The transverse-field Ising model on a Möbius ladder with 4 rungs, at Γ = 3

With Pauli matrices on 8 sites, H = C − Γ Σ Xᵢ and C = Σ J ZᵢZⱼ over 12 bonds:
J = −1 on 1–2, 1–5, 1–8, 2–3, 2–6, 3–4, 3–7, 4–5, 4–8, 5–6, 6–7, 7–8
Bound the lowest energy E₀.

Bounds are rounded outwards (lower ones down, upper ones up), and the values g(b) are rounded down before they are summed. Errors come from the printed bounds.

C is least, −12, in 2 configurations, such as all up. So −12 − 8×3 = −36 ≤ E₀ ≤ −24, the energy with every X = 1. Give each site half of its bonds' energy, of size at most ½Σ|J|. Xᵢ anticommutes with that, so E₀ ≥ −8×√(3² + 1.5²) ≥ −26.833.

No off-diagonal element is positive, so E₀ ≥ min Hψ/ψ over configurations, for any ψ > 0 (Barta). Take ψ = r^(C/2) with r = 0.842. If flipping site i raises C by 2bᵢ, then Hψ/ψ = Σ g(bᵢ) with g(b) = −b/2 − 3×0.842ᵇ, which is at least −3.291 at b = 3, −3.026 at 1, −3.063 at −1, −3.526 at −3. The worst configuration at each value of C:
C | configurations | down spins of the worst | Hψ/ψ
−12 | 2 | {} | 8g(3) ≥ −26.328
−6 | 16 | {1} | 4g(3) + 3g(1) + g(−3) ≥ −25.768
−4 | 28 | {1,2} | 2g(3) + 4g(1) + 2g(−1) ≥ −24.812
−2 | 48 | {1,2,5} | g(3) + 4g(1) + 3g(−1) ≥ −24.584
0 | 72 | {1,4} | 2g(3) + 2g(1) + 2g(−1) + 2g(−3) ≥ −25.812
2 | 48 | {1,2,4} | g(3) + g(1) + 5g(−1) + g(−3) ≥ −25.158
4 | 18 | {1,2,4,6} | 2g(1) + 4g(−1) + 2g(−3) ≥ −25.356
6 | 16 | {1,3,6} | 2g(1) + 2g(−1) + 4g(−3) ≥ −26.282
8 | 8 | {1,3,4,6} | 4g(−1) + 4g(−3) ≥ −26.356
So Barta's bound is E₀ ≥ −26.356.

The eigenvector certifies −25.10904 ≤ E₀ ≤ −25.10903. It has mean X ≈ 0.94, and weight ≈ 0.074 on the 2 minima of C. Optimized Barta and Rayleigh bounds, with sizes counted after symmetry, and errors from that upper end relative to the 1.10903 that it gains below −24:
  log ψ ∝ C (1 parameter): −26.337 (111%) and −25.067 (3.8%)
  a weight per bond (2 parameters): −26.285 (106%) and −25.067 (3.8%)
  + ZᵢZⱼ at distance 2 (4 parameters): −25.198 (8.0%) and −25.10866 (0.033%)
  + any function of each bᵢ (5 parameters): −25.154 (4.1%) and −25.10887 (0.014%)
Minimizing ⟨H⟩ subject only to ⟨O†O⟩ ≥ 0 needs no enumeration. It gives −25.161 (4.7%; 13 moments) with O spanned by 1 and single Paulis, −25.161 (4.7%; 23 moments) with bond ZZ too and −25.1112 (0.20%; 109 moments, 0.1 s) with all bond strings.

The two simple lower bounds at other fields, each retuned:
Γ | anticommutation ≥ | r | Barta ≥ | E₀ ≤
0.25 | −12.17 | 0.4 | −12.13 | −12.08
1 | −14.43 | 0.635 | −14.05 | −13.35
10 | −80.90 | 0.9504 | −80.69 | −80.30